An electron and a repulsive charge in a spherical cavity with a Neumann wall: local-energy bounds

In effective atomic units, H = −½∇² + 1/r acts in the 3D continuum region r < 8, with ∂ψ/∂r = 0 at r = 8. Bound E, the lowest level with ℓ = 1, from both sides. Levels are counted within that sector.

Bounds, including intermediate ones, are rounded outwards (lower ones down, upper ones up). Gaps and shortfalls come from the printed numbers.

Since 1/r ≥ 0.125, and the lowest level without it is at least 0.03385, E ≥ 0.1588.

Put r = 8x and write the radial function as r f(x). On 0 < x < 1,
  Hf = [−x f″ − 4f′ + 16f]/(128x).
The boundary condition is f′(1) = −f(1). If f > 0 inside, E lies between the extremes of the local energy e = Hf/f (Barta). For e to stay finite, f needs f′(0) = 4f(0) (the cusp).

For f = a₀ + a₁x + a₂x² that means 4a₀ − a₁ = 0 and a₀ + 2a₁ + 3a₂ = 0, so f = 1 + 4x − 3x². Then e = (47 − 24x)/(64 + 256x − 192x²), which is least at x = 1 and greatest at x = 0, so 23/128 ≤ E ≤ 47/64.

Degree 4 allows:
  f = 1 + 4x + 4x² − 4x³ − x⁴,
  f′ = 4 + 8x − 12x² − 4x³,
  f″ = 8 − 24x − 12x²,
  128x·Hf = 24x + 136x² − 36x³ − 16x⁴,
  e = (6 + 34x − 9x² − 4x³)/(32 + 128x + 128x² − 128x³ − 32x⁴).
Expand both polynomials in x^j(1 − x)^(4 − j):
j | numerator | denominator | ratio
0 | 6 | 32 | 0.1875
1 | 58 | 256 | 0.2266
2 | 129 | 704 | 0.1832
3 | 104 | 640 | 0.1625
4 | 27 | 128 | 0.2109
The denominators are positive, so f has no other zero and e is a weighted mean of the ratios. Rows 3 and 1 prove 0.1625 ≤ E ≤ 0.2266. Subdivision sharpens that to 0.1806 ≤ E ≤ 0.2110, with e least near x = 0.66.

Degree 6 does better:
  f = 1 + 4x + 4x² − 2x³ − 3x⁴ − 2x⁵ + 2x⁶,
  f′ = 4 + 8x − 6x² − 12x³ − 10x⁴ + 12x⁵,
  f″ = 8 − 12x − 36x² − 40x³ + 60x⁴,
  128x·Hf = 24x + 100x² + 52x³ + 32x⁴ − 140x⁵ + 32x⁶,
  e = (6 + 25x + 13x² + 8x³ − 35x⁴ + 8x⁵)/(32 + 128x + 128x² − 64x³ − 96x⁴ − 64x⁵ + 64x⁶).
Expand both polynomials in x^j(1 − x)^(6 − j):
j | numerator | denominator | ratio
0 | 6 | 32 | 0.1875
1 | 61 | 320 | 0.1906
2 | 228 | 1248 | 0.1827
3 | 430 | 2368 | 0.1816
4 | 407 | 2240 | 0.1817
5 | 175 | 896 | 0.1953
6 | 25 | 128 | 0.1953
Rows 3 and 5, rounded outwards, prove 0.1815 ≤ E ≤ 0.1954.

The next level in the sector is Δ ≈ 0.334 higher. Polynomials fitted to flatten e about a numerical solution's energy, checked exactly, give:
degree | lower | upper | gap/Δ | seconds
4 | 0.181 | 0.210 | 0.087 | 0.01
6 | 0.1912 | 0.1924 | 0.0036 | 0.01
8 | 0.191833 | 0.191854 | 6.3e-5 | 0.02
10 | 0.19184281 | 0.19184307 | 7.8e-7 | 0.02

At E ≈ 0.19184 the eigenfunction's series begins 1 + 4x + 3.94x² − 1.95x³ − 4.57x⁴ − 0.632x⁵, and f begins 1 + 4x + 4x² − 2x³ − 3x⁴ − 2x⁵. The printed f of degree 6 has ⟨r⟩ ≈ 6.725, against 6.707 for the eigenfunction (both uncertified). Its bounds are 0.042 Δ apart, while its mean energy is only 8.2e-5 Δ above E (from unrounded values). The comparison bound falls short of the best upper bound by 0.099 Δ (potential's minimum).

Local-energy bounds on the lowest level at four values of ℓ:
ℓ | lower | upper
0 | 0.16653 | 0.16654
1 | 0.19184 | 0.19185
2 | 0.23963 | 0.23964
3 | 0.30772 | 0.30773
So E lies above the lowest level of ℓ = 0, and below every level of ℓ = 2 and 3.